An image state above a dielectric film

A film of thickness d = 20 and permittivity 1.5 lies on a substrate of permittivity 4.5, so v = 0.05/z + 0.12Σ (−0.1)ⁿ⁻¹/(z + 20n) over n ≥ 1. In atomic units H = −½ d²/dz² + V on the continuum z > 0, with a hard wall at 0 and V = −v. Enclose E, the third level.

Bounds are rounded outwards (lower ones down, upper ones up), and coefficients so as to raise the parabola. Gaps and percentages come from the printed numbers.

Near 0, v ≈ 0.05/z + 0.005719, and far out v ≈ (7/44)/z − (240/121)/z². Since V ≥ −(7/44)/z, the Coulomb level with two nodes, n = 3, gives E ≥ −(7/44)²/(2·3²) = −49/34848. V is concave in z², so it lies below the parabola −0.001054 + 0.00000000768z² that touches at z = 210. Its frequency is ω = √0.00000001536, so E ≤ −0.001054 + 5.5ω ≤ −0.000372.

Some values, each from the unrounded v:
z | z·v | V | parabola
4 | 0.0690 | −0.0172 | −0.00105
10 | 0.0878 | −0.00878 | −0.00105
30 | 0.117 | −0.00391 | −0.00105
60 | 0.133 | −0.00222 | −0.00103
100 | 0.142 | −0.00142 | −9.77e-4
200 | 0.150 | −7.50e-4 | −7.47e-4
300 | 0.153 | −5.09e-4 | −3.63e-4
600 | 0.156 | −2.60e-4 | 0.00171

Temple's E ≥ ⟨H⟩ − variance/(ρ − ⟨H⟩) needs a floor ρ under all but three levels. Counting nodes in a staircase below V gives ρ = −0.000545.

Lehmann's and Ritz's bounds from z (1 + (α − 0.05)z)exp(−αz), with a geometric sequence of α chosen afresh in each row. The moments (uncertified) are Ritz's, and the variance is that of the mixture with the highest Temple bound. Gaps are relative to the binding at the best upper bound.
functions | first α | ratio | ⟨z⟩ | ⟨v⟩ | variance | lower | upper | gap/binding | seconds, given the α
3 | 0.033 | 1.2 | 143 | 0.00131 | 5.1e-9 | −0.000858 | −0.000839 | 0.022 | 0.04
4 | 0.03 | 1.2 | 130 | 0.00149 | 4.1e-10 | −0.00084917 | −0.00084874 | 5.1e-4 | 0.04
5 | 0.03 | 1.2 | 130 | 0.00150 | 4.4e-11 | −0.000848840 | −0.000848807 | 3.9e-5 | 0.04
7 | 0.03 | 1.2 | 130 | 0.00150 | 6.7e-14 | −0.00084881063 | −0.00084881040 | 2.7e-7 | 0.05

So −0.00084881063 ≤ E ≤ −0.00084881040. Half of the variance comes from z < 38 with three functions, and from z < 90 with 7. Relative to the binding energy, the earlier lower bound falls short of the best upper one by 66% (Coulomb). The state is bound by about 23.1 meV, 6.9 nm above the wall on average.

Some low levels:
level | parabola | lower | upper
1 | −0.00269 | −0.00401177 | −0.00401176
2 | −0.000809 | −0.00156739 | −0.00156738
3 | −0.000372 | −0.00084882 | −0.00084881
4 | −0.000209 | −0.00053362 | −0.00053360
The first two levels' upper bounds give binding energies in the ratio 2.6, against 4 for 1/z.